Weighted clusters for the spin-1/2 Heisenberg model on a partly diamond-decorated martini lattice, J = (0.8, −1, 0.3)

Spins 1/2 sit on the infinite martini lattice with each bond of one kind replaced by a bonded pair of sites, each joined to both its ends. Its 2D cell has ten sites (A1 to A3, B1 to B6, C), and C(0,−1) is C shifted by (0,−1) cells. Each cell's 18 bonds form three symmetry classes:
class 1, J₁ = 0.8: A1–B1, A1–B2, A1–B4, A1–B6, A2–B1, A2–B3, A2–B5, A2–B6, A3–B2, A3–B3, A3–B4, A3–B5 (making 9-site groups)
class 2, J₂ = −1: B1–B6, B2–B4, B3–B5 (making dimers)
class 3, J₃ = 0.3: A1–C(0,−1), A2–C, A3–C(−1,0) (original bonds, making three-arm stars)
H = Σ J Sᵢ·Sⱼ counts each bond once, with ħ = 1. Bound the ground-state energy per site, e.

Bounds are rounded outwards (lower ones down, upper ones up). Gaps and percentages come from the printed numbers.

Let c₁, c₂, c₃ be the means of ⟨S·S⟩ over each class. Then e = 0.96 c₁ − 0.3 c₂ + 0.09 c₃. Adding angular momenta shows −c₂ ≥ −1/4 on a bond, 4c₁ ≥ −3/2 on a four-arm star (A1, B1, B2, B4, B6) and 4c₁ + c₃ ≥ −7/4 on a five-arm star (A1, B1, B2, B4, B6, C(0,−1)). Multiplying by 0.3, 0.15 and 0.09 and summing gives e ≥ −0.4575.

Any state bounds e from above. These repeat a unit along the given cell vectors, perhaps with commuting or disjoint gates on top, so that interval arithmetic can evaluate them on the infinite lattice.
optimized unit | repeated by | e ≤
ten unentangled spins | (1,0) (0,1) | −0.3375 + 10⁻⁶
ten spins with 18 commuting gates exp(−iθSᶻSᶻ), one a bond, in local axes | (1,0) (0,1) | −0.4276
one 10-site cluster | (1,0) (0,1) | −0.4402
two 10-site clusters joined by two 4-site gates | (1,0) (1,−2) | −0.4420

For Anderson's cluster bound, spread one cell's total couplings, 9.6 for c₁, −3 for c₂ and 0.9 for c₃, over the matching terms in a cluster, to make an operator W. Averaged over its symmetry copies, ⟨W⟩ = 10e in the ground state, so e ≥ λ/10 for its lowest eigenvalue λ. The weights can be tuned, and other terms added with weights that cancel over equivalent places, since neither changes that average. These are six of 50 clusters tried with tuned weights, each the best trade-off of bound and simplicity in its size range, except V, picked as a weaker contrast:
I, A1 with its five neighbours: A1, C(0,−1), B1, B2, B4, B6
II, A1 with its five neighbours and two further sites: A1, C(0,−1), B1, B2, B4, B6, A2, A3
III, A1 with four of its five neighbours and six further sites: A1, B1, B2, B4, B6, A2, A3, B3, B5, C, C(−1,0)
IV, a class-1 hexagon with its six neighbours: A1, B1, A2, B3, A3, B2, B4, B5, B6, C, C(−1,0), C(0,−1)
V, C with two of its three neighbours and ten further sites: C, A2, A3(1,0), B1, B6, B2(1,0), B4(1,0), A1, A1(1,0), B3, B5, B3(1,0), B5(1,0)
VI, A1 with its five neighbours and ten further sites: A1, C(0,−1), B1, B2, B4, B6, A2, A3, A2(0,−1), A3(1,−1), B3, B5, C, C(−1,0), A1(0,1), A1(−1,1)

The table has certified lower bounds on e, with the number of free weights in brackets. The gap is from a row's best bound to the best trial state's energy, relative to that energy's magnitude, 0.4420.
cluster | sites | bonds by class | equal weights | tuned weights | added pair terms | added four-site terms | gap | seconds
I | 6 | 4+2+1 | −0.4519 | none free | none free | none free | 2.2% | <0.1
II | 8 | 8+2+1 | −0.4973 | −0.4514 (1) | −0.4514 (2) | −0.4514 (5) | 2.1% | 0.2
III | 11 | 12+3+2 | −0.4443 | −0.4435 (3) | −0.4425 (9) | −0.4425 (137) | 0.11% | 0.9
IV | 12 | 12+3+3 | −0.4425 | none free | none free | none free | 0.11% | 0.1
V | 13 | 12+4+2 | −0.4803 | −0.4512 (3) | −0.4511 (4) | not run | 2.1% | 0.7
VI | 16 | 12+3+7 | −0.4606 | −0.4425 (6) | −0.4425 (25) | not run | 0.11% | 28
On III, tuned weights close 35% of the gap from −0.4443, added pair terms 43% and added four-site terms none. The 12 sites of IV beat the 13 of V by 0.0086.

Number the sites of IV from 1 to 12. Equal weights put 0.8 for c₁ on 1–2, 1–6, 1–7, 1–9, 2–3, 3–4, 3–8, 3–9, 4–5, 5–6, 5–7, 5–8; −1 for c₂ on 2–9, 4–8, 6–7; 0.3 for c₃ on 1–12, 3–10, 5–11. For total Sᶻ = 1, 2, 3, 4, 5, W's lowest levels are −4.4242, −4.4242, −4.4242, −2.8028, −0.6337, and no other sector goes below the least of them. Interval Cholesky factorization proves W ≥ −4.4243, so e ≥ −0.4425.

So −0.4425 ≤ e ≤ −0.4420. Quantum Monte Carlo on 1000 sites at temperature 1/240 (after a run at 1/40 came out above the upper bound) gives an uncertified −0.4421 ± 0.0001.

Reusing cluster IV, without added terms, at other values of J₁ gives these bounds, beside its uncertified means:
J₁ | e ≥ | c₁ | c₂ | c₃
0.2 | −0.1904 | −0.31 | 0.25 | −0.45
0.4 | −0.2709 | −0.35 | 0.25 | −0.31
0.6 | −0.3560 | −0.36 | 0.25 | −0.26
1 | −0.5294 | −0.36 | 0.25 | −0.21
1.2 | −0.6167 | −0.36 | 0.25 | −0.20
1.6 | −0.7915 | −0.36 | 0.25 | −0.18
Used as a trial state at another J₁, the original ground state has energy e + (1.2 c₁)(J₁ − 0.8), which can't be below that row's bound. Since e ≤ −0.4420, J₁ = 1.2 gives c₁ ≥ (−0.6167 + 0.4420)/0.48 ≥ −0.364 and J₁ = 0.6 gives c₁ ≤ (−0.3560 + 0.4420)/(−0.24) ≤ −0.358.